A ladder of bounds on the lowest ¹A′ and ³A′ levels of LiHeH⁴⁺ (isosceles triangle with apex angle 90°, R = 0.8 bohr)

Two electrons move in the continuum around fixed nuclei: He and H are each a distance R from Li, at an angle of 90°, where R = 0.8. In atomic units Ĥ = h₁ + h₂ + 1/r₁₂, with h = −∇²/2 − 2/r_He − 3/r_Li − 1/r_H. Energies omit the nuclear repulsion, 3/0.8 + 6/0.8 + 2/1.131 ≈ 13.018. The point group is Cs, with He at (0.55, 0, 0), Li at (−0.23, −0.19, 0) and H at (−0.42, 0.58, 0). In each of the sectors ¹A′ (totally symmetric) and ³A′, the levels are E₀ ≤ E₁ ≤ …, with each multiplet counted once. Enclose E₀.

Bounds are rounded outwards (lower ones and ρ down, upper ones up). Percentage gaps come from the printed numbers.

The simplest bound unites the centres. With the hydrogen-like g_A = −∇²/2 − 6/r_A, h = (1/3)g_He + (1/2)g_Li + (1/6)g_H, so dropping the repulsion and filling each g's shells gives at least −36 for singlets (1s²) and −22.5 for triplets (1s 2s). The states of h below −1.4 are counted by the eigenvalues above 1 of its Birman–Schwinger kernel. Expanding that in 1518 Sturmians, with a bound on the rest, shows that eigenvalue number 15 is at most 0.922, so there are only 14: 10×a′ + 4×a″. Gaussian orbitals |i⟩ approximate those, and 7×a′ + 3×a″ more allow for correlation. Bounds on their residuals prove h ≥ Σ eᵢ|i⟩⟨i| − 1.4(1 − P), where P projects on all 24. These are the main ones used below, with their radius about the centre of charge, their mean inverse distance from each kind of centre (which shows where they sit) and their e:

orbital | √⟨r²⟩ | ⟨1/r_He⟩ | ⟨1/r_Li⟩ | ⟨1/r_H⟩ | e
1a′ | 0.577 | 1.54 | 2.90 | 1.27 | −8.439
2a′ | 0.897 | 2.11 | 1.49 | 0.94 | −4.947
3a′ | 1.08 | 0.95 | 1.20 | 1.59 | −4.017
4a′ | 1.6 | 0.74 | 0.99 | 0.70 | −2.998
5a′ | 1.9 | 0.78 | 0.69 | 0.70 | −2.152
6a′ | 1.8 | 0.74 | 0.72 | 0.73 | −2.112

¹A′ has 17·18/2 (a′⊗a′) + 7·8/2 (a″⊗a″) = 181 configurations. ³A′ has 17·16/2 (a′⊗a′) + 7·6/2 (a″⊗a″) = 157 configurations. Without repulsion a configuration has its bare energy, the sum of its e. A state with an electron outside P is only known to lie above −8.439 − 1.4 = −9.839, a ceiling on every bound from these orbitals. Bazley's projection restores part of the repulsion: by Cauchy–Schwarz, 1/r₁₂ is at least the operator that is (Q r₁₂ Q)⁻¹ on a set Q of configurations and 0 elsewhere, so that replacement lowers every level.

Alone in Q, a configuration is lifted by 1/⟨r₁₂⟩, which is less than its true ⟨1/r₁₂⟩, while the others stay at their bare energies. The lowest few are:

sector | configuration | bare | ⟨r₁₂⟩ | bare + 1/⟨r₁₂⟩ | ⟨1/r₁₂⟩
¹A′ | (1a′)² | −8.439 − 8.439 = −16.878 | 0.7137 | −15.48 | 1.88
¹A′ | 1a′ 2a′ | −8.439 − 4.947 = −13.386 | 0.8787 | −12.25 | 1.56
¹A′ | 1a′ 3a′ | −8.439 − 4.017 = −12.456 | 1.061 | −11.51 | 1.25
¹A′ | 1a′ 4a′ | −8.439 − 2.998 = −11.437 | 1.502 | −10.77 | 0.932
¹A′ | 1a′ 5a′ | −8.439 − 2.152 = −10.591 | 1.851 | −10.05 | 0.694
³A′ | 1a′ 2a′ | −8.439 − 4.947 = −13.386 | 1.123 | −12.50 | 1.03
³A′ | 1a′ 3a′ | −8.439 − 4.017 = −12.456 | 1.217 | −11.63 | 0.960
³A′ | 1a′ 4a′ | −8.439 − 2.998 = −11.437 | 1.544 | −10.79 | 0.758
³A′ | 1a′ 5a′ | −8.439 − 2.152 = −10.591 | 1.859 | −10.05 | 0.647
³A′ | 1a′ 6a′ | −8.439 − 2.112 = −10.551 | 1.762 | −9.98 | 0.680

With Q made of all configurations of the lowest orbitals (11 s in all), each sector's first two levels are bounded as follows:

orbitals | size of Q in ¹A′ | E₀ ≥ | E₁ ≥ | size of Q in ³A′ | E₀ ≥ | E₁ ≥
1 | 1 | −15.477 | −13.386 | 0 | −13.386 | −12.456
2 | 3 | −15.442 | −12.456 | 1 | −12.496 | −12.456
3 | 6 | −15.426 | −12.216 | 3 | −12.495 | −11.633
4 | 7 | −15.420 | −12.216 | 3 | −12.495 | −11.633
6 | 16 | −15.384 | −12.198 | 10 | −12.476 | −11.620
9 | 31 | −15.379 | −12.168 | 22 | −12.463 | −11.617
14 | 65 | −15.365 | −12.166 | 51 | −12.459 | −11.596
19 | 112 | −15.346 | −12.086 | 93 | −12.434 | −11.589
24 | 181 | −15.239 | −12.029 | 157 | −12.401 | −11.546

For a normalized ψ of K symmetrized correlated Gaussians, λ = ⟨Ĥ⟩ is an upper bound and r = (Ĥ − λ)ψ is the residual. If λ < ρ ≤ E₁, then (Ĥ − E₀)(Ĥ − ρ) ≥ 0, which gives Temple's E₀ ≥ λ − ‖r‖²/(ρ − λ). Even with half its kinetic energy, h is certified to stay above −13.2. So with T the electrons' kinetic energy and any s > 0, Ĥ + c ≥ (T + s)/2 for c = 26.4 + s/2. Dividing the product by Ĥ + c discounts the residual's short wavelengths, and gives the weighted bound E₀ ≥ λ − μ(ρ + c)/(ρ − λ) for a certified μ ≥ 2⟨r|(T + s)⁻¹|r⟩. Both norms are rounded up far enough to cover the rounding of λ.

¹A′ has ρ = −12.029, s = 5 and c = 28.9:

K | λ | ‖r‖² | μ | Temple's bound | weighted bound | seconds
4 | −15.010 | 27.3 | 0.224 | −24.17 | −16.278 | 0.09
8 | −15.081 | 21.1 | 0.108 | −22.00 | −15.679 | 0.2
16 | −15.115 | 8.98 | 0.0248 | −18.03 | −15.251 | 0.5
32 | −15.1254 | 4.68 | 0.00515 | −16.64 | −15.1535 | 1
64 | −15.12725 | 2.27 | 0.000645 | −15.860 | −15.13077 | 2.9
128 | −15.127478 | 0.867 | 6.83×10⁻⁵ | −15.408 | −15.127850 | 9.0
256 | −15.1275002 | 0.389 | 8.76×10⁻⁶ | −15.254 | −15.1275479 | 31

In the last row ρ − λ = 3.0985002, so the weighted bound subtracts 8.76×10⁻⁶·16.871/3.0985002 ≤ 0.0000477.

³A′ has ρ = −11.546, s = 5 and c = 28.9:

K | λ | ‖r‖² | μ | Temple's bound | weighted bound | seconds
4 | −12.138 | 27.2 | 0.337 | −58.1 | −22.017 | 0.09
8 | −12.292 | 18.7 | 0.152 | −37.4 | −15.828 | 0.2
16 | −12.366 | 11.5 | 0.0340 | −26.4 | −13.086 | 0.5
32 | −12.379 | 6.88 | 0.00783 | −20.64 | −12.543 | 1.1
64 | −12.3820 | 3.01 | 0.00114 | −15.99 | −12.4057 | 2.8
128 | −12.38248 | 1.33 | 0.000144 | −13.98 | −12.38547 | 8.6
256 | −12.382530 | 0.428 | 2.34×10⁻⁵ | −12.895 | −12.383016 | 29

In the last row ρ − λ = 0.836530, so the weighted bound subtracts 2.34×10⁻⁵·17.354/0.836530 ≤ 0.000486.

Here are the lower bounds together. In brackets is each one's gap to the best upper bound, relative to the ionization energy (the ion's ground energy, from a separate trial function, less this level's upper bound: −8.438 + 15.127 = 6.689 for ¹A′, −8.438 + 12.382 = 3.944 for ³A′).

method | ¹A′ | ³A′
united centres | −36 (312%) | −22.5 (257%)
bare | −16.878 (26%) | −13.386 (25%)
Bazley, one configuration | −15.477 (5.2%) | −12.496 (2.9%)
Bazley, 24 orbitals | −15.239 (1.7%) | −12.401 (0.47%)
Temple | −15.254 (1.9%) | −12.895 (13%)
weighted | −15.1275479 (0.00071%) | −12.383016 (0.012%)
E₀ ∈ | [−15.1275479, −15.1275002] | [−12.383016, −12.382530]

³A′ − ¹A′ is in [2.7444842, 2.7450179], and the first row whose bound on ³A′ proves that order is "bare". Adding at least 13.017 for the centres puts ¹A′ above −2.111, at least 5.111 above separated ground-state Li⁺ + He²⁺ + H⁺ (at most −(3 − 5/16)² ≤ −7.222, by a screened 1s² trial function). Adding at least 13.017 for the centres puts ³A′ above 0.633, at least 7.133 above separated ground-state Li²⁺ + He⁺ + H⁺ (−9/2 − 2 = −6.5). The lowest triplet is ³A′, as the same methods give ³A″ ≥ −11.097. The last trial functions have these means, which are not bounds (Σ runs over the electrons, and equivalent centres are averaged):

state | kinetic energy | r₁₂ | 1/r₁₂ | Σ1/r_He | Σ1/r_Li | Σ1/r_H
¹A′ | 7.993 | 0.802 | 1.629 | 3.137 | 5.319 | 2.518
³A′ | 8.714 | 1.18 | 0.974 | 3.542 | 4.267 | 2.186